Moment hierarchy for the spin-1/2 Heisenberg model on a 3/8-depleted simple cubic lattice, J = (1, 0.6, 0.5)

Spins 1/2 sit on an infinite simple cubic lattice with 3/8 of its sites removed. Its 3D cell has five sites (A1, A2, B1, B2, C), and B2(−1,0,0) is B2 shifted by (−1,0,0) cells. Each cell's ten bonds form three symmetry classes:
class 1, J₁ = 1: A1–B2, A1–B2(−1,0,0), A2–B1, A2–B1(−1,0,0) (making chains)
class 2, J₂ = 0.6: B1–C, B1–C(−1,0,0), B2–C(0,1,0), B2–C(−1,1,0) (making one-dimensional strands)
class 3, J₃ = 0.5: A1–A2, A1–A2(0,0,−1) (making chains)
H = Σ J Sᵢ·Sⱼ counts each bond once, with ħ = 1. Bound the ground-state energy per site, e.

Bounds and proved ranges are rounded outwards (lower ends down, upper ends up), and a tiny safety margin can shift even round values. Gaps and percentages come from the printed numbers.

Let c₁, c₂, c₃ be the means of ⟨S·S⟩ over each class. Then e = 0.8 c₁ + 0.48 c₂ + 0.2 c₃. Squares give a first bound. Their four-spin terms cancel by S×S = iS, and an unbonded pair is given its extreme S·S.
Let S be A1's spin, and L₁ the sum over B2, B2(−1,0,0) and L₃ the sum over A2, A2(0,0,−1). For U = −2.74 S − 0.5 L₁ − 0.41 L₃ + iS×(L₁ + 0.82 L₃) and V = 1.37 + S·(L₁ + 0.82 L₃),
  0 ≤ U†·U + V² = 7.5076 + 8.96 S·L₁ + 7.6424 S·L₃ + L₁² + 1.64 L₁·L₃ + 0.6724 L₃².
On average S·L₁ = 2c₁, S·L₃ = 2c₃, L₁² ≤ 2, L₁·L₃ ≤ 1 and L₃² ≤ 2, so 17.92 c₁ + 15.2848 c₃ ≥ −12.4924.
Let S be B1's spin, and L₁ the sum over A2, A2(1,0,0) and L₂ the sum over C, C(−1,0,0). For U = −2.74 S − 0.5 L₁ − 0.41 L₂ + iS×(L₁ + 0.82 L₂) and V = 1.37 + S·(L₁ + 0.82 L₂),
  0 ≤ U†·U + V² = 7.5076 + 8.96 S·L₁ + 7.6424 S·L₂ + L₁² + 1.64 L₁·L₂ + 0.6724 L₂².
On average S·L₁ = 2c₁, S·L₂ = 2c₂, L₁² ≤ 2, L₁·L₂ ≤ 1 and L₂² ≤ 2, so 17.92 c₁ + 15.2848 c₂ ≥ −12.4924.
Multiplying by 0.01308 and 0.0314 and adding gives e ≥ −0.55567 + R, with the remainder R = 0.00292 c₁ + 0.00006 c₂ + 0.00008 c₃ (rounded away from zero). Since c₁ ≥ −3/4, c₂ ≥ −3/4 and c₃ ≥ −3/4, R ≥ −0.0023. So e ≥ −0.5580.

Any state bounds e from above. These repeat a unit along the given cell vectors, perhaps with commuting or disjoint gates on top, so that interval arithmetic can evaluate them on the infinite lattice.
optimized unit | repeated by | e ≤
ten unentangled spins | (1,0,0) (0,2,1) (0,0,1) | −0.37 + 10⁻⁶
ten spins with 20 commuting gates exp(−iθSᶻSᶻ), one a bond, in local axes | (1,0,0) (0,2,1) (0,0,1) | −0.4829
one 10-site cluster | (1,0,0) (0,2,1) (0,0,1) | −0.4344
one 10-site cluster joined by one 4-site and two 3-site gates | (1,0,0) (0,2,1) (0,0,1) | −0.4831

The matrix ⟨P†Q⟩ over any list of operators is positive semidefinite in every state. A ground state averaged over symmetries keeps its energy, so entries can be equated under translations and 8 point operations, and many vanish or coincide by spin symmetries and time reversal. Optimizing over the remaining entries, or moments, is a semidefinite program, whose dual certificate is verified in interval arithmetic. Lists are centred on A1, B1 and C, with 1 included, and reach is the sum of an operator's sites' distances from the centre, in bonds. For example, with A1, B2, A2 as sites 0 to 2, the matrix's real part, summed over components, includes
P \ Q | S₀ | S₁ | S₂ | iS₀×S₁ | iS₀×S₂
S₀ | 3/4 | c₁ | c₃ | −c₁ | −c₃
S₁ | c₁ | 3/4 | ⟨S₁·S₂⟩ | c₁ | 0
S₂ | c₃ | ⟨S₁·S₂⟩ | 3/4 | 0 | c₃
iS₀×S₁ | −c₁ | c₁ | 0 | 3/8 − (1/2)c₁ | (1/2)⟨S₁·S₂⟩
iS₀×S₂ | −c₃ | 0 | c₃ | (1/2)⟨S₁·S₂⟩ | 3/8 − (1/2)c₃

rung | operators added (how many at each centre) | moments | e ≥ | relative gap to −0.4831 | uncertified c₁, c₂, c₃ | seconds
1 | Sᵢ to reach 1 (5+5+5) | 12 | −1.1101 | 130% | −0.750, −0.750, −0.750 | <0.1
2 | Sᵢ to reach 3 (38+32+29) | 115 | −1.1101 | 130% | −0.750, −0.750, −0.750 | <0.1
3 | Sᵢ·Sⱼ on bonds to reach 3 (16+16+16) | 169 | −0.7408 | 53% | −0.512, −0.487, −0.487 | <0.1
4 | Sᵢ×Sⱼ on bonds to reach 5 (48+40+36) | 557 | −0.5342 | 11% | −0.405, −0.326, −0.268 | 0.2
5 | rank-2 SᵢSⱼ on bonds to reach 3 (16+16+16) | 557 | −0.5342 | 11% | −0.405, −0.326, −0.268 | 0.3
6 | products of spins two steps apart to reach 2 (51+45+42) | 1193 | −0.5243 | 8.5% | −0.391, −0.325, −0.277 | 2
7 | three-spin products to reach 2 (24+24+24) | 1288 | −0.5225 | 8.2% | −0.387, −0.327, −0.281 | 2
8 | Sᵢ to reach 4 (75+66+63); Sᵢ·Sⱼ on bonds to reach 5 (48+40+36); Sᵢ×Sⱼ on bonds to reach 7 (104+88+80); rank-2 SᵢSⱼ on bonds to reach 5 (48+40+36); three-spin products to reach 4 (76+84+88) | 4087 | −0.5168 | 7.0% | −0.387, −0.320, −0.267 | 27
Rank 2 is the symmetric traceless part of the tensor product, and pairs two steps apart get all three products. Three-spin products live on connected triples, as Sᵢ(Sⱼ·Sₖ) and Sᵢ·(Sⱼ×Sₖ). The levels of a two-arm star require 2c₁ ≥ −1, but rungs 1, 2 and 3 have −1.500, −1.500 and −1.024. Rung 4 has −0.810.

Starting from rung 7's −0.5225, each group of operators is either dropped or extended by one shell, and the extensions' gains were used to choose rung 8:
operators | e ≥ if dropped | next reach (how many) | moments | e ≥ if extended
Sᵢ | −0.5353 | 4 (75+66+63) | 1858 | −0.5214
Sᵢ·Sⱼ on bonds | −0.5226 | 5 (48+40+36) | 1586 | −0.5225
Sᵢ×Sⱼ on bonds | −0.5350 | 7 (104+88+80) | 2405 | −0.5197
rank-2 SᵢSⱼ on bonds | −0.5225 | 5 (48+40+36) | 1586 | −0.5225
products of spins two steps apart | −0.5255 | 4 (183+165+150) | 3131 | −0.5212
three-spin products | −0.5243 | 3 (72+72+72) | 1581 | −0.5203
Dropping Sᵢ costs most, 0.0128 or 32% of that rung's gap. Of the extensions that were run, that of Sᵢ×Sⱼ on bonds gains most, 0.0028 or 7.1% of that rung's gap. Adding Sᵢ·Sⱼ on bonds gained 0.3693 at first, but only 0.0001 of that is lost by dropping them now.

Rung 8 raises the −0.5580 worked out above to −0.5168, with a separate certificate that isn't printed. So −0.5168 ≤ e ≤ −0.4831, which is 0.1131 to 0.1468 below the unentangled state's −0.37. Quantum Monte Carlo on 960 sites at temperature 1/40 gives an uncertified −0.5013 ± 0.0001, 46% of the way from the lower bound to the upper. Minimizing and maximizing a mean under rung 7 and e ≤ −0.4831 bounds it too.
symmetry-averaged mean | rung 8, uncertified | best trial state | proved range
c₁ | −0.387 | −0.384 | −0.447 to −0.286
c₂ | −0.320 | −0.280 | −0.367 to −0.190
c₃ | −0.267 | −0.210 | −0.402 to −0.045
S·S on A1–B1 (2 steps) | 0.172 | not run | −0.036 to 0.241
S·S on A1–A1(1,0,0) (2 steps) | 0.206 | not run | ≥ 0.000
S·S on A1–A2(1,0,0) (3 steps) | −0.184 | not run | −0.355 to 0.113
S·S on A1–C(−1,0,0) (3 steps) | −0.197 | not run | not run
S·S on A1–B1(1,0,0) (4 steps) | 0.158 | not run | not run

At other values of J₂, rung 7 and a state with commuting gates, its repeating unit and angles chosen afresh for each row, give these bounds, beside the rung's uncertified means:
J₂ | e ≥ | e ≤ | relative gap | c₁ | c₂ | c₃ | S·S on A1–B1
0 | −0.3946 | −0.3577 | 10% | −0.44 | 0.00 | −0.19 | 0.16
0.2 | −0.4259 | −0.3943 | 8.0% | −0.42 | −0.26 | −0.23 | 0.17
0.4 | −0.4716 | −0.4370 | 7.9% | −0.40 | −0.31 | −0.26 | 0.17
0.8 | −0.5757 | −0.5308 | 8.5% | −0.38 | −0.34 | −0.29 | 0.18
1 | −0.6300 | −0.5801 | 8.6% | −0.37 | −0.34 | −0.31 | 0.18
1.4 | −0.7410 | −0.6813 | 8.8% | −0.36 | −0.35 | −0.32 | 0.18